Casimir inequalities for the spin-½ Heisenberg dimerized J₁–J₂ chain

Each cell n ∈ ℤ has spins aₙ and bₙ of length ½ (ħ = 1), and

H = Σₙ [4 aₙ·bₙ + bₙ·aₙ₊₁ + 6 (aₙ·aₙ₊₁ + bₙ·bₙ₊₁)].

Bound the ground-state energy per cell, e, in exact rationals by adding angular momenta.

Bounds and percentage ranges are rounded outwards (lower ends down, upper ends up). The gap and percentages come from the printed bounds.

Averaged over n, let x = ⟨aₙ·bₙ⟩, y = ⟨bₙ·aₙ₊₁⟩ and z = ⟨aₙ·aₙ₊₁ + bₙ·bₙ₊₁⟩/2, so that e = 4x + y + 12z. A block here is two groups of spins, with one coupling inside each and one between them. The pairs in a group of total length A add up to [A(A + 1) − Σs(s + 1)]/2, and groups of lengths A ≥ B have a scalar product in [−B(A + 1), AB]. A block's lowest level, averaged over its images under the lattice's symmetries, is a linear inequality on the means, and a linear program combines these.

Single bonds give x ≥ −3/4, y ≥ −3/4 and z ≥ −3/4, so e ≥ −3 − 3/4 − 9 = −51/4 = −12.75.

Blocks of three spins:
- (a₁ + b₁ + a₂)² ≥ 3/4 (spin ½ or more) puts its three pairs' sum at or above (3/4 − 3×3/4)/2, so x + y + z ≥ −3/4 (the last optimum had −9/4).
- a₁·(b₁ + a₂) ≥ −½×(1 + 1), so x + z ≥ −1 (was −3/2).
- a₂·(a₁ + a₃) ≥ −½×(1 + 1), so z ≥ −1/2 (was −3/4).
Then e = (x + y + z) + 3(x + z) + 8z ≥ −3/4 − 3 − 4 = −31/4 = −7.75. An optimal point is x = −1/2, y = 1/4, z = −1/2.

Blocks of four spins:
- a₂·(a₁ + b₂ + a₃) ≥ −½×(3/2 + 1), so x + 2z ≥ −5/4 (was −3/2).
Then e = (x + y + z) + 3(x + 2z) + 5z ≥ −3/4 − 15/4 − 5/2 = −7. An optimal point is x = −1/4, y = 0, z = −1/2. Such blocks of five or six gain nothing in x, y and z alone.

Bring in the uncoupled p = ⟨aₙ·bₙ₊₁⟩ and q = ⟨aₙ·aₙ₊₂ + bₙ·bₙ₊₂⟩/2, which must cancel in the end:
- With a₁ + b₂ + a₃ of length ½ or 3/2, 3 a₂·(a₁ + b₂ + a₃) + a₁·b₂ + a₁·a₃ + b₂·a₃ is at least −9/4 − 3/4 = −3 or −15/4 + 3/4 = −3, so 3x + y + 6z + p + q ≥ −3.
- With b₂ + a₃ of length 0 or 1, −2 a₁·(b₂ + a₃) + b₂·a₃ is at least 0 − 3/4 = −3/4 or −1 + 1/4 = −3/4, so y − 2p − 2q ≥ −3/4.
Then e = (2/3)(3x + y + 6z + p + q) + 2(x + 2z) + (1/3)(y − 2p − 2q) + 4z ≥ −2 − 5/2 − 1/4 − 2 = −27/4 = −6.75. An optimal point is x = −1/4, y = 1/4, z = −1/2, p = 1/4, q = 1/4.

All two-group blocks of up to six among seven consecutive spins (ordered a₁, b₁, a₂, …), with 9 unknowns, stay at −27/4. The uncoupled p and q were picked with hindsight, by trying subsets of the means in this program's certificate.

From above, take products of blocks in which two groups at full length are coupled to their least total spin. The projection theorem gives the moments, and a bond between blocks has their product. Periods of 1, 2, 3 and 4 cells were searched.
- Single spins, repeated every two cells: point a₁, b₂ up and b₁, a₂ down. Then x = −1/4, y = 1/4 and z = −1/4, so e ≤ −15/4 = −3.75.
- Pairs, repeated every two cells: couple a₁ with a₂ to a singlet, so that ⟨a₁·a₂⟩ = −3/4; likewise b₁ with b₂. Then x = 0, y = 0 and z = (−2×3/4 + 2×0)/4 = −3/8, so e ≤ −9/2 = −4.5.
- Up to four spins, repeated every two cells: couple a₁ + b₂ (spin 1) with b₁ + a₂ (spin 1) to a singlet, so that, for example, ⟨a₁·b₁⟩ = −1/2. Then x = −1/2, y = (1/4 + 0)/2 = 1/8 and z = (−2×1/2 + 2×0)/4 = −1/4, so e ≤ −39/8 = −4.875.

Numerically, weighted clusters of 13 spins certify e ≥ −6.029 (4 s for the best cluster tried), and a matrix-product state of bond dimension 32 certifies e ≤ −5.931 (0.5 s). The gap between the rational bounds −27/4 and −39/8 is 1.88, about 32% of |e| ≈ 5.931. By the numerical bounds, the rational lower bound's own error is 38 to 44% of that gap.

The matrix-product state has x = −0.33278, y = 0.19146, z = −0.39936, p = 0.20047 and q = 0.16561 (uncertified). Its excess over −27/4 is the sum of each inequality's slack times its multiplier:

inequality | slack | multiplier | product
3x + y + 6z + p + q ≥ −3 | 0.16304 | 2/3 | 0.1087
x + 2z ≥ −5/4 | 0.11850 | 2 | 0.2370
y − 2p − 2q ≥ −3/4 | 0.20930 | 1/3 | 0.0698
z ≥ −1/2 | 0.10064 | 4 | 0.4026

These products, from the rounded means, add up to 0.8181.

With coupling J on the z bonds, e = 4x + y + 2Jz. Keep to coupled pairs. Other blocks then matter too:
- b₁·(a₁ + a₂) ≥ −½×(1 + 1), so x + y ≥ −1.

J | optimal x, y, z | e ≥
0 to 1/2 | −3/4, −1/4, 1/4 | −13/4 + (1/2)J
1/2 to 7/2 | −3/4, 1/4, −1/4 | −11/4 − (1/2)J
7/2 to 16 | −1/4, 0, −1/2 | −1 − J